Is there a gap in a qutrit chain with the moves 01 ↔ 10, 02 ↔ 11 ↔ 20 and 12 ↔ 21?

Each site of an infinite chain has the states |0⟩, |1⟩, |2⟩, and H = Σhᵢ, where hᵢ acts on 2 consecutive sites as P₁ + 2P₂ + P₃ + (1/2)P₄, with orthogonal projectors on
P₁: |01⟩ − 2|10⟩
P₂: 3|02⟩ − 2|11⟩ + |20⟩
P₃: |12⟩ − 2|21⟩
P₄: |22⟩
Bound Δ, the infimum of the positive spectrum over all finite defects and domain walls between zero-energy states.

All bounds are rounded outwards (lower ones down, upper ones up). The percentage width comes from the printed bounds, as does the percentage after “at least”, which is rounded down.

The moves conserve the count N(1) + 2N(2). Up to period 3, the repeating pattern on which no term acts is 0.

Upper bounds. H maps a finite defect in such patterns only to other shapes and positions of it, and any positive level among these is at least Δ (z is the Bloch phase per step, tried at ±1). A search of hundreds of defects for low levels gave these examples:
- …000 1 000… only hops, in steps of 1. On it 5H = 5 − 2z − 2z⁻¹. At z = 1 this is 1/5.
- …000 12 000… reaches more than 1000 shapes. Keeping 3, 10, 40, 200, 1000 of them, always adding the narrowest neighbour (widths up to 3, 5, 9, 20, 45), and minimizing ⟨H²⟩/⟨H⟩, which ignores zero modes, gives Δ ≤ 0.747, 0.142, 0.0960, 0.0959, 0.0959, the last at z = −1.

On 3 sites, h₁+h₂ splits the strings on which it acts into connected classes. Those with the lowest nonzero levels are:
002 011 020 101 110 200: [[45,−30,15,0,0,0], [−30,27,−10,−14,0,0], [15,−10,50,0,−30,15], [0,−14,0,35,−14,0], [0,0,−30,−14,48,−10], [0,0,15,0,−10,5]]/35, characteristic polynomial x²(1225x⁴ − 7350x³ + 14804x² − 11366x + 2495), eigenvalues 0 (×2), 0.360, 1.19, 1.80, 2.66
012 021 102 111 120 201 210: [[14,−14,−14,0,0,0,0], [−14,73,0,−30,0,15,0], [−14,0,73,−30,15,0,0], [0,−30,−30,40,−10,−10,0], [0,0,15,−10,12,0,−14], [0,15,0,−10,0,12,−14], [0,0,0,0,−14,−14,56]]/35, characteristic polynomial x²(175x² − 425x + 93)(175x³ − 975x² + 1543x − 642), eigenvalues 0 (×2), (85 − √4621)/70, 0.656, 1.79, (85 + √4621)/70, …
022 112 121 202 211 220: [[125,−60,0,30,0,0], [−60,54,−28,−20,0,0], [0,−28,70,0,−28,0], [30,−20,0,100,−60,30], [0,0,−28,−60,96,−20], [0,0,0,30,−20,45]]/70, characteristic polynomial 4900x⁶ − 34300x⁵ + 86341x⁴ − 96280x³ + 48013x² − 9666x + 484, eigenvalues 0.0728, 0.374, 0.531, 1.21, …
122 212 221: [[7,−4,0], [−4,10,−4], [0,−4,13]]/10, characteristic polynomial (x − 1)(100x² − 200x + 59), eigenvalues (10 − √41)/10, 1, (10 + √41)/10

Lower bounds. Let εₘ be the least nonzero level of m consecutive terms with open ends. Terms more than 1 apart commute, so their products are ≥ 0, and ‖h‖ ≤ 2. Squaring the block and adding its translates, as Knabe did, then gives Δ ≥ (mεₘ − 2)/(m − 1), which no length below makes positive. More flexibly, a semidefinite program makes Σᵢⱼhᵢhⱼ/(m − |i − j|) − γΣhᵢ/m + Y⊗1 − 1⊗Y ≥ 0 on the block, where Y acts on the excited states of m − 1 terms, within each class of strings that they connect. Over all translates Y cancels and only distant products are missing, so H² ≥ γH and Δ ≥ γ.
m | largest matrix | εₘ ≥ | in the class of | unknowns in Y | γ | seconds
2 | 7 | 0.0727 | 022 | 4 | fails (≈ −0.79) | 0.03
3 | 19 | 0.0177 | 0022 | 56 | fails (≈ −0.18) | 0.05
4 | 51 | 0.00394 | 00022 | 539 | 0.00457 | 0.4
5 | 141 | 0.000607 | 000022 | 4504 | 0.0812 | 23

What mattered at m = 4. Each version of that inequality is limited by a worst block state (uncertified), whose products at distance 0, 1, … add up to about the best γ, in units of its energy. With Y = 0 it has 9, 37, 43, 11% of its energy on successive terms, whereas Y forces equal shares.
version | % of its energy in the leading parts of h | products by distance | γ
Y = 0 | P₃: 37, P₁: 32, P₂: 16, P₄: 15 | 1.089, −1.455, 0.040, 0.002 | none
no products beyond distance 1 | P₁: 34, P₃: 32, P₂: 25, P₄: 9 | 1.205, −1.436 | none
full | P₃: 36, P₁: 35, P₂: 17, P₄: 12 | 1.1074, −1.1929, 0.0714, 0.0187 | 0.00457

So 0.0812 ≤ Δ ≤ 0.0959, a width of 15% of the upper bound. The level ε₅ ≤ 0.000608, with 3, 17, 34, 39, 7% of its energy on successive terms, lies at least 99% below Δ: the ends put it inside the bulk gap.